Rydberg blockade on a 20-site patch of the honeycomb lattice, at detuning Δ = 0.5

20 atoms sit on a triangular grid of spacing 1 (dots are empty):
   .   1   .   2   .
 .   .   3   4   .   .
   5   6   .   7   8
 9   .  10  11   .  12
  13  14   .  15  16
 .   .  17  18   .   .
   .  19   .  20   .
A radius of 1.9 blockades 59 pairs. No such pair may be doubly excited. In units of half the Rabi frequency, H = −Σ σˣᵢ − Δk on the allowed configurations, where k counts excited atoms and Δ = 0.5. Bound the lowest energy E₀.

Bounds, including those on Hψ/ψ, ⟨k⟩ and the cliques' levels, are rounded outwards (lower ones down, upper ones up). Widths come from the printed bounds.

Keeping the blockade only inside the cliques {1}, {2,3,4,7}, {5,9,13}, {6,10,11,14}, {8,12,16}, {15,17,18,20}, {19} enlarges the space, which can only lower the energy. Each clique is then a superatom whose drive grows as √size, with lowest level −(0.5 + √(0.25 + 4×4))/2 > −2.266, −(0.5 + √(0.25 + 4×3))/2 = −2 and −(0.5 + √(0.25 + 4×1))/2 > −1.281, so E₀ ≥ −3×2.266 − 2×2 − 2×1.281 = −13.36.

Off-diagonal elements are ≤ 0, so E₀ ≥ min Hψ/ψ for any ψ > 0 (Barta). The N(k) configurations with k excitations leave at most F(k) atoms free to be excited. Take ψ = 0.69ᵏ. Then Hψ/ψ (last column) is lowest for an excited set that leaves the most free:
k | N | such a set | its free atoms | F | −k/0.69 − 0.5k − 0.69F ≥
0 | 1 | {} | {1…20} | 20 | −13.8
1 | 20 | {1} | {2,5,7…20} | 16 | −12.99
2 | 131 | {1,2} | {5,8…20} | 14 | −13.56
3 | 356 | {1,2,5} | {8,11,12,14…20} | 10 | −12.75
4 | 429 | {1,2,19,20} | {5,8…13,16} | 8 | −13.32
5 | 242 | {1,2,9,19,20} | {8,10,11,12,16} | 5 | −13.2
6 | 65 | {1,2,9,10,19,20} | {8,12,16} | 3 | −13.77
7 | 6 | {1,2,5,11,12,19,20} | {} | 0 | −13.65
So this ψ gives E₀ ≥ −13.80. From above, ψ = 0.65ᵏ weights the rows by N×0.4225ᵏ ≈ 1, 8.45, 23.4, 26.8, 13.7, 3.26, 0.370, 0.0144. The unrounded weights give ⟨k⟩ ≥ 2.715, so E₀ ≤ −(0.5 + 2/0.65)⟨k⟩ ≤ −9.71.

Now let ψ be any function of k. Barta gives E₀ ≥ −13.23 if every ratio r(k) = ψ(k+1)/ψ(k) has F(k)r(k) ≤ 13.23 − 0.5k − k/r(k−1). Rounding each down:
  r(0) = 13.23/20 → 0.6615
  r(1) = (13.23 − 0.5 − 1/0.6615)/16 → 0.7011
  r(2) = (13.23 − 1 − 2/0.7011)/14 → 0.6698
  r(3) = (13.23 − 1.5 − 3/0.6698)/10 → 0.7251
  r(4) = (13.23 − 2 − 4/0.7251)/8 → 0.7141
  r(5) = (13.23 − 2.5 − 5/0.7141)/5 → 0.7456
  r(6) = (13.23 − 3 − 6/0.7456)/3 → 0.7275
and finally 13.23 − 3.5 − 7/0.7275 ≈ 0.11 ≥ 0. This is a tridiagonal eigenproblem with squared off-diagonals (k+1)F(k) = 20, 32, 42, 40, 40, 30, 21. Rayleigh's upper bound replaces F(k) by its mean (k+1)N(k+1)/N(k), giving 20, 2²×131/20 ≈ 26.2, 3²×356/131 ≈ 24.5, 4²×429/356 ≈ 19.3, 5²×242/429 ≈ 14.1, 6²×65/242 ≈ 9.67, 7²×6/65 ≈ 4.52.

Or each excited atom brings its own factor:
atoms | neighbours | factor | true occupation ≈
1, 2, 19, 20 | 1: {3,4,6} | 0.91 | 0.50
9, 12 | 9: {5,6,13,14} | 0.67 | 0.27
5, 8, 13, 16 | 5: {3,6,9,10,13} | 0.67 | 0.12
3, 4, 17, 18 | 3: {1,2,4,5,6,7,10} | 0.37 | 0.02
6, 7, 14, 15 | 6: {1,3,4,5,9,10,11,14} | 0.48 | 0.02
10, 11 | 10: {3,5,6,7,11,13,14,15,17} | 0.66 | 0.16
Of the 1250 configurations, none is worse than the first of these three:
  {1,2,9,10,19,20} excited, {8,12,16} free: −3 − 4/0.91 − 1/0.67 − 1/0.66 − 3×0.67 ≥ −12.414
  {3,9,11,12,17} excited, none free: −2.5 − 2/0.37 − 2/0.67 − 1/0.66 ≥ −12.406
  {1,2,9,11,12,17} excited, none free: −3 − 2/0.91 − 2/0.67 − 1/0.66 − 1/0.37 ≥ −12.401
So E₀ ≥ −12.414, against −13.80 with one factor.

Barta's and Rayleigh's bounds, each optimized separately, with parameters counted after symmetry and widths relative to the 7.0561 that driving provably gains below −3.5:
  ψ(k), from the two tridiagonal eigenvalues (7 parameters): [−13.2271, −9.8082], 48%
  a factor per excited atom (6 parameters): [−12.3812, −10.4955], 27%
  × a function of k (12 parameters): [−11.5513, −10.5086], 15%
  × a factor per free atom (17 parameters): [−10.7833, −10.5518], 3.3%
  × pair factors at distance 2 in the blockade graph (39 parameters, 0.1 s): [−10.6651, −10.5543], 1.6%
  eigenvector (all 1250 configurations): [−10.5562, −10.5561]

Elsewhere ψ(k) gives [−4.22, −3.81] at Δ = −4, [−11.38, −8.55] at Δ = 0, [−20.39, −16.35] at Δ = 2 and [−141.04, −140.22] at Δ = 20. For large Δ the ends approach −7Δ − 21/Δ and −7Δ − 4.52/Δ.